The bottom of a frustrated band on an infinite decorated chain of four sites per cell

The operator cᵢ† puts a particle on site i. H is the sum of h over all shifts of the site numbers by multiples of 4. Enclose the lowest one-particle energy E₀ for
  (a) h = (−c₁†c₂ + c₂†c₃ − c₂†c₇ − c₃†c₄ − c₃†c₆ − c₃†c₇ + h.c.) − c₁†c₁ + 2c₂†c₂ + 2c₃†c₃
  (b) h = (c₁†c₂ + c₂†c₃ + c₂†c₇ + c₃†c₄ − 2c₃†c₆ − 2c₃†c₇ + h.c.)
  (c) h = (c₁†c₂ + c₂†c₃ + 2c₂†c₇ + 2c₃†c₄ + c₃†c₆ + 2c₃†c₇ + h.c.) − c₁†c₁ − c₂†c₂ + 2c₄†c₄
  (d) h = (−c₁†c₂ − c₂†c₃ + c₂†c₇ − c₃†c₄ − c₃†c₆ − c₃†c₇ + h.c.) − c₁†c₁ − c₂†c₂

Bounds, including intermediate ones, are rounded outwards (lower ones down, upper ones up). Percentages come from the rounded numbers as printed.

(a) For amplitudes that gain a phase z = exp(ik) per cell, H becomes
  [−1, −1, 0, 0]
  [−1, 2, 1 − z − z⁻¹, 0]
  [0, 1 − z⁻¹ − z, 2 − z − z⁻¹, −1]
  [0, 0, −1, 0]
Making every hopping negative can only lower E₀, as replacing ψ by |ψ| shows. The least ratio Hψ/ψ of any positive ψ is then a lower bound (Barta). With all hoppings negative and z = 1, (4, 6, 8, 3) goes to (−10, −16, −21, −8), so E₀ ≥ −8/3 ≥ −2.67.

With the true signs, and x = cos k in [−1, 1], the leading minors of H + 1.6 are
  0.6
  1.16
  −2.4x² + 0.08x + 3.576 ≥ 1.096, least at x = −1
  −3.84x² + 0.128x + 4.5616 ≥ 0.5936, least at x = −1
The last is never negative and the others are positive, so by Sylvester's criterion E₀ ≥ −1.6. But det(H + 1.5) = −3x² + 0.75x + 2.4375 is −1.3125 at x = −1, so a level lies below −1.5.

Hence −1.6 ≤ E₀ ≤ −1.5, a gap of 4.4% of the upper bound's depth below the spectrum's mean (at 3/4). Numerically (uncertified) E₀ ≈ −1.5719, so the upper bound has 72% of the slack.

(b) Now H(z) is
  [0, 1, 0, 0]
  [1, 0, 1 + z − 2z⁻¹, 0]
  [0, 1 + z⁻¹ − 2z, −2z − 2z⁻¹, 1]
  [0, 0, 1, 0]
With all hoppings negative and z = 1, (1, 5, 8, 2) goes to (−5, −33, −54, −8), so E₀ ≥ −27/4 = −6.75.

With the true signs, the leading minors of H + 4.3 are
  4.3
  17.49
  34.4x² − 61.36x + 32.207 ≥ 4.8447, least at x ≈ 0.892
  147.92x² − 263.848x + 121.0001 ≥ 3.3423, least at x ≈ 0.892
So E₀ ≥ −4.3. But det(H + 4.2) = 141.12x² − 244.272x + 100.4896 is −5.048 at x = 0.9, so a level lies below −4.2.

Hence −4.3 ≤ E₀ ≤ −4.2, a gap of 2.4% of the upper bound's depth below the spectrum's mean (at 0). Numerically E₀ ≈ −4.2623, so the upper bound has 62% of the slack.

(c) Now H(z) is
  [−1, 1, 0, 0]
  [1, −1, 1 + 2z + z⁻¹, 0]
  [0, 1 + 2z⁻¹ + z, 2z + 2z⁻¹, 2]
  [0, 0, 2, 2]
With all hoppings negative and z = 1, (1, 6, 9, 2) goes to (−7, −43, −64, −14), so E₀ ≥ −43/6 ≥ −7.17.

With the true signs, the leading minors of H + 5.5 are
  4.5
  19.25
  −36x² + 50x + 96.875 ≥ 10.875, least at x = −1
  −270x² + 375x + 649.5625 ≥ 4.5625, least at x = −1
So E₀ ≥ −5.5. But det(H + 5.4) = −260.48x² + 348.096x + 595.1056 is −13.4704 at x = −1, so a level lies below −5.4.

Hence −5.5 ≤ E₀ ≤ −5.4, a gap of 1.9% of the upper bound's depth below the spectrum's mean (at 0). Numerically E₀ ≈ −5.4757, so the upper bound has 76% of the slack.

(d) Now H(z) is
  [−1, −1, 0, 0]
  [−1, −1, −1 + z − z⁻¹, 0]
  [0, −1 + z⁻¹ − z, −z − z⁻¹, −1]
  [0, 0, −1, 0]
With all hoppings negative and z = 1, (2, 6, 7, 2) goes to (−8, −29, −34, −7), so E₀ ≥ −34/7 ≥ −4.86.

With the true signs, the leading minors of H + 3.4 are
  2.4
  4.76
  9.6x² − 9.52x + 4.184 ≥ 1.8238, least at x ≈ 0.496
  32.64x² − 32.368x + 9.4656 ≥ 1.4410, least at x ≈ 0.496
So E₀ ≥ −3.4. But det(H + 3.3) = 30.36x² − 28.314x + 4.4781 is −2.0889 at x = 0.5, so a level lies below −3.3.

Hence −3.4 ≤ E₀ ≤ −3.3, a gap of 3.6% of the upper bound's depth below the spectrum's mean (at −1/2). Numerically E₀ ≈ −3.3617, so the upper bound has 62% of the slack.